Be³⁺ at 0.3 bohr from a hard wall, in an electric field of 10: from a local energy fitted at a few configurations to a proof

An electron moves at distance r from a nucleus of charge 4 fixed at the origin. An electric field of 10 is parallel to z. A hard wall confines it to z ≥ −0.3. E is the ground-state energy. In atomic units
  H = −∇²/2 + V, with V = 10z − 4/r.
A large variational calculation gives E ≈ −4.4442 (computed). The task is to prove a lower bound without a basis set.

The configurations are |z| ≤ r with z ≥ −0.3. The lowest state is unique and has no nodes, so it is a function of r and z. With Δ = ∇²,
  |∇r|² = 1, |∇z|² = 1, ∇r·∇z = z/r, Δr = 2/r, Δz = 0.

The local energy of φ = exp(−S) is
  W = Hφ/φ = V + ΔS/2 − |∇S|²/2.
For any state ψ of this form, integration by parts gives ⟨ψ|H − W|ψ⟩ = ∫|∇ψ − ψ∇φ/φ|²/2 ≥ 0, so E ≥ inf W (Barta's inequality). Here S must be finite inside the region. It may have cusps, but no kink across a surface, which would add a delta function to W. It is easy to choose the coefficients that maximize the lowest W on a sample of configurations, but that proves nothing, since the optimum tends to push W down wherever it is not sampled. So minimize W numerically to find a counterexample, a simple configuration where W is lower, add it to the sample, and optimize again. The coefficients are rounded one at a time, optimizing the rest again. Rounding can lower W a little. The final bound is a round number just below inf W, and its gap to E comes from the printed numbers. Where W can diverge, the constraint is that its leading coefficient is not negative. Limits are for ε → 0⁺.

Take S = αr + βz + γ ln(0.3 + z) + δz²/(0.3 + r)² + ηz/(0.2 + r²), for which
  W = (α − 4)/r + 10z − 5ηz/(0.2 + r²)² + 4ηr²z/(0.2 + r²)³ + δ/(0.3 + r)² − 6δz²/(r(0.3 + r)³) + 3δz²/(0.3 + r)⁴ − γ/(2(0.3 + z)²) − (α − 2ηrz/(0.2 + r²)² − 2δz²/(0.3 + r)³)²/2 − (β + η/(0.2 + r²) + 2δz/(0.3 + r)² + γ/(0.3 + z))²/2 − z(α − 2ηrz/(0.2 + r²)² − 2δz²/(0.3 + r)³)(β + η/(0.2 + r²) + 2δz/(0.3 + r)² + γ/(0.3 + z))/r.
The last two terms of S were picked by scanning about 45 simple ones, with constants sized from the variational wave function. That scan already optimized S over all configurations, and proved E ≥ −5.6 with
  S = 4.1r + 1.91z − 0.8 ln(0.3 + z) − 0.4z²/(0.3 + r)² + 0.06z/(0.2 + r²).
Here the coefficients are found again from a sample, and the known optimum's gap to E sets how finely to round, and when to stop.

Begin with a sample of typical configurations, drawn at random from the variational wave function and moved to the nearest points of a coarse grid:
  r = 0.44, z = 0.04 (at 85° to +z): W ≈ −8.691 + 2.273α − 4.325γ + 1.788δ − 0.783η − (0.7071α + 0.06428β + 0.1891γ + 0.003807δ + 0.002656η)² − (0.7042β + 2.071γ + 0.1029δ + 1.789η)²
  r = 0.2, z = 0.1 (at 60° to +z): W ≈ −19 + 5α − 3.125γ + 2.08δ − 7.523η − (0.7071α + 0.3536β + 0.8839γ + 0.1697δ + 0.9821η)² − (0.6124β + 1.531γ + 0.4899δ + 2.552η)²
  r = 0.24, z = 0.2 (at 34° to +z): W ≈ −14.7 + 4.17α − 2γ − 1.51δ − 12.4η − (0.707α + 0.589β + 1.18γ + 0.449δ + 1.26η)² − (0.391β + 0.782γ + 0.536δ + 1.52η)²
  r = 0.3, z = 0.1 (at 71° to +z): W ≈ −12.33 + 3.333α − 3.125γ + 2.083δ − 4.469η − (0.7071α + 0.2357β + 0.5893γ + 0.06547δ + 0.3083η)² − (0.6667β + 1.667γ + 0.3704δ + 2.299η)²
  r = 0.3, z = 0.2 (at 48° to +z): W ≈ −11.33 + 3.333α − 2γ − 8.938η − (0.7071α + 0.4714β + 0.9428γ + 0.2619δ + 0.6166η)² − (0.527β + 1.054γ + 0.5856δ + 1.817η)²
  r = 0.6, z = 0.4 (at 48° to +z): W ≈ −2.667 + 1.667α − 1.02γ − 0.2286δ − 3.098η − (0.7071α + 0.4714β + 0.6734γ + 0.1552δ − 0.2405η)² − (0.527β + 0.7529γ + 0.5205δ + 0.9412η)²

Round 1. The best coefficients for the sample are about η = 0.85, δ = −1.83, γ = −6.2, β = 10.36 and α = 2.93, and the lowest W in it is then 0.66. That is above the computed E, so W must be lower somewhere else.
A counterexample is r = 0.3, z = ε − 0.3 (at the wall, along −z), where
  ε²W → −γ²/2 − γ/2.
With these coefficients that is −16, so W → −∞. Add it to the sample.

Round 2. The best coefficients for the sample are about η = −0.79, δ = 2.9, γ = −0.99, β = 1.3 and α = 1.9, and the lowest W in it is then −0.93. That is above the computed E, so W must be lower somewhere else.
A counterexample is r = ε, z = 0 (at the origin, at 90° to +z), where
  εW → α − 4.
With these coefficients that is −2.1, so W → −∞. Add it to the sample.

Round 3. The best coefficients for the sample are about η = −0.38, δ = 2.9, γ = −0.99, β = 0.14 and α = 4, and the lowest W in it is then −2.37. That is above the computed E, so W must be lower somewhere else.
A counterexample is r = 0.2985, z = −0.2985 (along −z), where
  W ≈ −16.385 + 3.3501α − 222220γ − 3.4791δ + 13.454η − (0.70711α − 0.70711β − 471.4γ + 0.59073δ − 0.93822η)².
With these coefficients that is −2320. Add it to the sample.

Round 4. The best coefficients for the sample are about η = −0.39, δ = 2.97, γ = −0.97, β = 0.072 and α = 4, and the lowest W in it is then −2.39. That is above the computed E, so W must be lower somewhere else.
A counterexample is r = 0.296, z = −0.296 (along −z), where
  W ≈ −16.4735 + 3.37838α − 31250γ − 3.49055δ + 13.5309η − (0.707107α − 0.707107β − 176.777γ + 0.593184δ − 0.960646η)².
With these coefficients that is −819. Add it to the sample.

Round 5. The best coefficients for the sample are about η = −0.4, δ = 3, γ = −0.94, β = 0.023 and α = 4, and the lowest W in it is then −2.41. That is above the computed E, so W must be lower somewhere else.
A counterexample is r = 0.29, z = −0.29 (along −z), where
  W ≈ −16.69 + 3.448α − 5000γ − 3.517δ + 13.71η − (0.7071α − 0.7071β − 70.71γ + 0.5991δ − 1.015η)².
With these coefficients that is −429. Add it to the sample.

Round 6. The best coefficients for the sample are about η = −0.43, δ = 3.1, γ = −0.84, β = −0.15 and α = 4, and the lowest W in it is then −2.52. That is above the computed E, so W must be lower somewhere else.
A counterexample is r = 0.28, z = −0.28 (along −z), where
  W ≈ −17.09 + 3.571α − 1250γ − 3.559δ + 13.99η − (0.7071α − 0.7071β − 35.36γ + 0.6088δ − 1.109η)².
With these coefficients that is −195. Add it to the sample.

Round 7. The best coefficients for the sample are about η = −0.47, δ = 3.1, γ = −0.62, β = −0.43 and α = 4, and the lowest W in it is then −2.71. That is above the computed E, so W must be lower somewhere else.
A counterexample is r = 0.2, z = −0.2 (along −z), where
  W ≈ −22 + 5α − 50γ − 3.68δ + 15.05η − (0.7071α − 0.7071β − 7.071γ + 0.6788δ − 1.964η)².
With these coefficients that is −100.7. Add it to the sample.

Round 8. The best coefficients for the sample are about η = −0.007, δ = −0.5, γ = −0.82, β = 2.14 and α = 4, and the lowest W in it is then −5.39.
A counterexample is r = 0.00005, z = −0.00005 (along −z), where
  W ≈ −80000 + 20000α − 5.557γ + 11.1δ + 0.00625η − (0.7071α − 0.7071β − 2.357γ + 0.0007853δ − 3.536η)².
With these coefficients that is −11.70. Add it to the sample.

Round 9. The best coefficients for the sample are about η = −0.006, δ = −0.5, γ = −0.82, β = 2.13 and α = 4.001, and the lowest W in it is then −5.40.
A counterexample is r = 0.01, z = −0.01 (along −z), where
  W ≈ −400.1 + 100α − 5.945γ + 8.424δ + 1.248η − (0.7071α − 0.7071β − 2.438γ + 0.1424δ − 3.53η)².
With these coefficients that is −10.05. Add it to the sample.

Round 10. The best coefficients for the sample are about η = 0.04, δ = −0.4, γ = −0.81, β = 2.03 and α = 4.04, and the lowest W in it is then −5.45.
A counterexample is r = 0.05, z = 0 (at 90° to +z), where
  W ≈ −80 + 20α − 5.556γ + 8.163δ − (0.7071α)² − (0.7071β + 2.357γ + 3.492η)².
With these coefficients that is −6.24. Add it to the sample.

Round 11. The best coefficients for the sample are about η = 0.031, δ = −0.34, γ = −0.75, β = 1.88 and α = 4.08, and the lowest W in it is then −5.51.
A counterexample is r = 0.18, z = −0.18 (along −z), where
  W ≈ −24.02 + 5.556α − 34.72γ − 3.594δ + 14.81η − (0.7071α − 0.7071β − 5.893γ + 0.6905δ − 2.194η)².
With these coefficients that is −5.81. Add it to the sample.

Round 12. The best coefficients for the sample are about η = 0.043, δ = −0.38, γ = −0.79, β = 1.97 and α = 4.081, and the lowest W in it is then −5.52.
A counterexample is r = 0.07, z = 0 (at 90° to +z), where
  W ≈ −57.143 + 14.286α − 5.5556γ + 7.3046δ − (0.70711α)² − (0.70711β + 2.357γ + 3.451η)².
With these coefficients that is −5.66. Add it to the sample.

Round 13. The best coefficients for the sample are about η = 0.044, δ = −0.38, γ = −0.79, β = 1.96 and α = 4.093, and the lowest W in it is then −5.54.
A counterexample is r = 0.4, z = 0.2 (at 60° to +z), where
  W ≈ −8 + 2.5α − 2γ + 0.791δ − 4.97η − (0.707α + 0.354β + 0.707γ + 0.124δ + 0.109η)² − (0.612β + 1.22γ + 0.5δ + 1.7η)².
With these coefficients that is −5.64. Add it to the sample.

Round 14. The best coefficients for the sample are about η = 0.068, δ = −0.37, γ = −0.77, β = 1.78 and α = 4.1, and the lowest W in it is then −5.53.
No configuration is much lower now. With S = 4.1r + 1.78z − 0.77 ln(0.3 + z) − 0.37z²/(0.3 + r)² + 0.068z/(0.2 + r²), the inequality W ≥ −5.6, with its denominators cleared, was verified rigorously for all configurations by Bernstein subdivision. That proves E ≥ −5.6, which leaves a gap of 1.2 to the computed E. This bound is the same as the one that the scan had already proved. Without rounding, the lowest W in the sample could reach −5.52 (computed). So no coefficients can give more than about that, and the rest of the gap needs more terms.